Lowest level of a polyomino of 15 squares with attractive walls

· A B C · · ·
· D E F · G H
I J K L M N ·
· · · · · O ·

In the union of these 15 unit squares, a particle has the energy ∫|∇ψ|² + ∮αψ², so that ∂ψ/∂n + αψ = 0 on the boundary. Here α = −1 on every wall. Bound the lowest eigenvalue λ, in the continuum. How does λ respond to a change of one wall?

Bounds are rounded outwards (lower ones down, upper ones up). Gaps come from the printed bounds.

A constant ψ gives λ ≤ (−1×24)/15 = −8/5. Along a straight run of squares, the energy per unit probability is at least the lowest level of an interval with the same length and end coefficients.

direction | runs | length | α at the ends | level ≥
along x | ABC, DEF | 3 | −1, −1 | −1.170
along x | GH | 2 | −1, −1 | −1.440
along x | IJKLMN | 6 | −1, −1 | −1.010
along x | O | 1 | −1, −1 | −2.383
along y | ADJ, BEK, CFL, GNO | 3 | −1, −1 | −1.170
along y | H, I, M | 1 | −1, −1 | −2.383

No square's two runs are cheaper than H's, so slicing gives λ ≥ −3.823.

From above, try a piecewise bilinear ψ with these corner values:

 ·  0  0  0  0  ·  ·  ·
 ·  0  0  0  0  9  7 17
 0  0  0  0  0  2  5 17
 0  0  0  0  1  2  4  ·
 ·  ·  ·  ·  ·  9  9  ·

Summed over A to O, ∫|∇ψ|² = (0 + 0 + 0 + 0 + 0 + 0 + 148 + 736 + 0 + 0 + 0 + 4 + 16 + 40 + 226)/6 = 195 and ∫ψ² = (0 + 0 + 0 + 0 + 0 + 0 + 1258 + 5128 + 0 + 0 + 0 + 4 + 64 + 400 + 1408)/36 = 459/2. The integral of ψ² is 857 where α = −1. So λ ≤ −1324/459 ≤ −2.884.

Hersch's method gives each shared edge its own number p, and adds p∫ψ² over that edge to the energy on one side and −p∫ψ² on the other, which changes nothing in total. Each square then separates into intervals with these Robin coefficients at their ends (α at walls), and λ is at least the lowest square's level. The table gives each interval's two coefficients and its ground state, with rounded constants and coordinates measured within the square, and adds up the exact levels, each rounded down.

square | x ends: ground state | y ends: ground state | level ≥
A | (−1, −0.4): cosh(1.31(1−x) − 0.31) | (−0.3, −1): cosh(1.28y − 0.24) | −1.726 − 1.646 = −3.372
B | (0.4, −1): cosh(1.11x + 0.38) | (−0.8, −1): cosh(1.46y − 0.62) | −1.228 − 2.125 = −3.353
C | (1, −1): exp(x) | (−1, −1): cosh(1.54y − 0.77) | −1.000 − 2.383 = −3.383
D | (−1, −0.9): cosh(1.50(1−x) − 0.69) | (−0.9, 0.3): cosh(1.03(1−y) + 0.30) | −2.248 − 1.071 = −3.319
E | (0.9, −1.4): cosh(1.44x + 0.74) | (−1.1, 0.8): cosh(1.14(1−y) + 0.87) | −2.065 − 1.300 = −3.365
F | (1.4, −1): sinh(0.942x + 0.82) | (−1.5, 1): cosh(1.53(1−y) + 0.78) | −0.889 − 2.341 = −3.230
G | (−1, −1): cosh(1.54x − 0.77) | (1, −1): exp(y) | −2.383 − 1.000 = −3.383
H | (1, −1): exp(x) | (−1, −1): cosh(1.54y − 0.77) | −1.000 − 2.383 = −3.383
I | (−1, 1): exp(−x) | (−1, −1): cosh(1.54y − 0.77) | −1.000 − 2.383 = −3.383
J | (−1, −0.9): cosh(1.50(1−x) − 0.69) | (−1, 0.9): cosh(1.02(1−y) + 1.4) | −2.248 − 1.033 = −3.281
K | (0.9, −1.5): cosh(1.54x + 0.67) | (−1, 1.1): sinh(0.985(1−y) + 1.4) | −2.362 − 0.970 = −3.332
L | (1.5, −1.5): exp(1.5x) | (−1, 1.5): sinh(0.929(1−y) + 0.72) | −2.250 − 0.864 = −3.114
M | (1.5, −1): sinh(0.929x + 0.72) | (−1, −1): cosh(1.54y − 0.77) | −0.864 − 2.383 = −3.247
N | (1, −1): exp(x) | (−1, −1): cosh(1.54y − 0.77) | −1.000 − 2.383 = −3.383
O | (−1, −1): cosh(1.54x − 0.77) | (−1, 1): exp(−y) | −2.383 − 1.000 = −3.383

Hence λ ≥ −3.383, set by C, G, H, I, N and O. Subdividing tightens this. Each row below uses the optimal p on its grid for the lower bound, and Rayleigh–Ritz with piecewise biquadratic functions for the upper one. Graded parts grow as 1:3:5:… from both ends.

parts per side | numbers p | functions | lower | upper | gap/(−upper) | time
1 | 18 | 85 | −3.382 | −3.331 | 1.5% | 6 ms
2 equal | 96 | 289 | −3.357 | −3.337 | 0.60% | 10 ms
4 graded | 432 | 1057 | −3.3457 | −3.3402 | 0.16% | 30 ms
8 graded | 1824 | 4033 | −3.3422 | −3.3407 | 0.045% | 0.1 s
16 graded | 7488 | 15745 | −3.34118 | −3.34081 | 0.011% | 0.5 s

With a single wall changed, the same two methods give these enclosures of λ, for seven of the 14 walls.

wall | α | lower | upper
left of AD | −1 → 0 | −3.342 | −3.340
top of I | −1 → 0 | −3.342 | −3.340
bottom of IJKLM | −1 → 0 | −3.335 | −3.333
right of CF | −1 → 0 | −3.342 | −3.340
bottom of H | −1 → 0 | −3.211 | −3.210
top of M | −1 → 0 | −3.335 | −3.334
top of ABC | −1 → 0 | −3.342 | −3.340